Extended Bose–Hubbard model on the face-centred cubic lattice at fixed chemical potential: moment bootstrap

Each site of the infinite face-centred cubic lattice holds any number of bosons, n = b†b. A site has 12 neighbours.
H = −Σ_⟨ij⟩ (b_i†b_j + h.c.) + 3 Σ_⟨ij⟩ n_i n_j + 50 Σ n_i(n_i − 1) − 57 Σ n_i.
Bound e, the lowest energy per site over all particle numbers.

Bounds and proved ranges are rounded outwards (lower ends down, upper ends up). Gaps come from the rounded bounds.

For a first lower bound, dropping (b_i − b_j)†(b_i − b_j) ≥ 0 and n_i n_j ≥ 0 from every bond leaves 50n(n − 1) − 69n on each site. For n = 0, 1, 2, … this convex function starts 0, −69, −38, 93, so e ≥ −69.

Trial states give the upper bounds −39 from mean-field theory, which has n = 1; −39.065 from a product of clusters of 4 sites. A pair gas starts from n = 1 everywhere, with energy −39. Exciting a bond to the normalized first-order correction to its two sites costs Δ = 97, with matrix element τ = 2. Let ψ be the square root of a distribution that excites disjoint bonds with weight y² each, y = 0.02. As ψ ≥ 0 and no off-diagonal element of H is positive, other hops can be dropped, and a bond that is excited with probability w adds at most w(Δ − 2τ/y). The monomer–dimer recursion gives w ≥ 0.0003963. With 6 bonds per site that adds at most −0.244, so e ≤ −39.244.

The bootstrap works with the moments of a large periodic lattice's ground state, which stays a ground state when averaged over the space group, complex conjugation and the global phase. Let 1 be a neighbour of site 0, and average over the choices. Then
e = −57⟨n⟩ + 50⟨b†²b²⟩ − 12⟨b₀†b₁⟩ + 18⟨n₀n₁⟩.
Minimizing this under constraints that the ground state obeys gives a lower bound. For any operators O, the matrix ⟨O†O′⟩ is positive (positivity), and ⟨[H, O]⟩ = 0 (stationarity). As no O can lower the energy, the matrix G(O, O′) = ½⟨O†[H, O′] + O′†[H, O]⟩ is positive too (stability). For example,
G(b, b) = 57⟨n⟩ − 100⟨b†²b²⟩ + 12⟨b₀†b₁⟩ − 36⟨n₀n₁⟩
G(b†, b†) = −57 + 179⟨n⟩ + 100⟨b†²b²⟩ − 12⟨b₀†b₁⟩ + 36⟨n₀n₁⟩
G(n, n) = 12⟨b₀†b₁⟩
G(b², b²) = 14⟨b†²b²⟩ − 200⟨b†³b³⟩ + 24⟨b₀†²b₀b₁⟩ − 72⟨b₀†²b₁†b₀²b₁⟩
G(b†b², b†b²) = −43⟨b†²b²⟩ − 243⟨b†³b³⟩ − 100⟨b†⁴b⁴⟩ + 24⟨b₀†²b₀b₁⟩ − 36⟨b₀†²b₁†b₀²b₁⟩ + 12⟨b₀†³b₀²b₁⟩ − 36⟨b₀†³b₁†b₀³b₁⟩
G(b†², b†²) = −28 + 1288⟨n⟩ + 1186⟨b†²b²⟩ + 200⟨b†³b³⟩ − 48⟨b₀†b₁⟩ + 288⟨n₀n₁⟩ − 24⟨b₀†²b₀b₁⟩ + 72⟨b₀†²b₁†b₀²b₁⟩
G(b, b†b²) = −43⟨b†²b²⟩ − 100⟨b†³b³⟩ + 12⟨b₀†²b₀b₁⟩ − 36⟨b₀†²b₁†b₀²b₁⟩

The first rung is positivity for the operators 1, b₀², b₀³, and b, b† and n on site 0 and its 12 neighbours. Later rungs add stationarity and stability, which grow with the moments in use, and these groups of operators with their adjoints (not counting any that the first rung has):
hops (24 operators): b_i†b_j, n_j on bonds at site 0
cubics (122 operators): b_i, n_i b_i, n_i b_j, b_i†b_j² on the hops' bonds
pairs (49 operators): b_i², b_i b_j there
quartics (73 operators): b_i†²b_i², b_i†²b_i b_j, n_i n_j there
integers: ⟨O†(n₀ − m)(n₀ − m − 1)O′⟩ is positive, for m = 0…3 and O of degree 2 or less
Each dual certificate is checked in interval arithmetic. Its residual is controlled by a priori bounds ⟨b†ᵏbᵏ⟩ ≤ 1.7, 1.2, 0.31, 0.11, … for k = 1, 2, …, which follow from G(bᵏ, bᵏ) ≥ 0.

Each row keeps the earlier constraints. Where there was a choice, the first column shows the gap that each candidate would leave, and the best was taken. Gaps to −39.244 are relative to the size of the best trial state's retained hopping energy, which is 0.476.
gap if added | added | moments | largest matrix | e ≥ | gap | seconds (other candidates excluded)
– | first rung | 11 | 14 | −51.001 | 2470% | 0.03
– | stationarity and stability | 38 | 14 | −51.001 | 2470% | 0.04
hops 634%, cubics 87%, pairs 2470%, quartics 2470%, integers 1203% | cubics | 100 | 74 | −39.657 | 87% | 0.3
hops 75%, pairs 78%, quartics 71%, integers 85% | quartics | 241 | 87 | −39.583 | 71% | 1
hops 58%, pairs 61%, integers 47% | integers | 241 | 87 | −39.466 | 47% | 1
hops 39%, pairs 44% | hops | 1442 | 111 | −39.431 | 39% | 51
– | pairs | 1444 | 111 | −39.428 | 39% | 43
The last rung has 31 stationarity equations. Its gap is 285% without stability, 56% without cubics, 50% without quartics, 45% without integers, 44% without hops and still 39% without pairs or without stationarity.

Some optimal moments of the first and last rungs follow. They are uncertified, and quantities at an optimum use their unrounded values. Extremizing a moment on the last rung, with the energy held below the best trial state's, proves a range for it. A dash marks a first-rung moment that isn't in e, or a range that wasn't calculated.
moment | first rung | last rung | proved range
⟨n⟩ | 1.000 | 0.997 | 0.959 to 1.002
⟨b†²b²⟩ | 0.000 | 0.014 | 0.004 to 0.019
⟨b₀†b₁⟩ | 1.00 | 0.10 | 0.03 to 0.16
⟨n₀n₁⟩ | 1.000 | 0.993 | –
⟨b†³b³⟩ | – | 0.00005 | –
At the last optimum, G(b, b†b²)² ≤ G(b, b) G(b†b², b†b²) reads 0.482² ≤ 20.9 × 0.106. The bounds leave open whether the density is exactly 1. In all, −39.428 ≤ e ≤ −39.244. Fitted to the last rung's moments, the operator A ≈ b₀ + 11n₀b₀ + 0.24 Σ_j b_j + 0.1n₀ Σ_j b_j − 2.45 Σ_j n_j b_j has ⟨A†A⟩ = 0.041 before rounding, against 1.0 for its first term alone, so its square is a nearly tight constraint.

With stationarity, stability, cubics, quartics and integers added, at other chemical potentials:
coefficient of Σ n | e ≥ | trial state's e | ⟨n⟩
−7 | −4.01 | −3.27 | 0.25 to 0.47
−32 | −17.82 | −16.72 | 0.60 to 0.87
−82 | −64.43 | −64.24 | 0.991 to 1.006
−107 | −89.48 | −89.24 | 0.99 to 1.12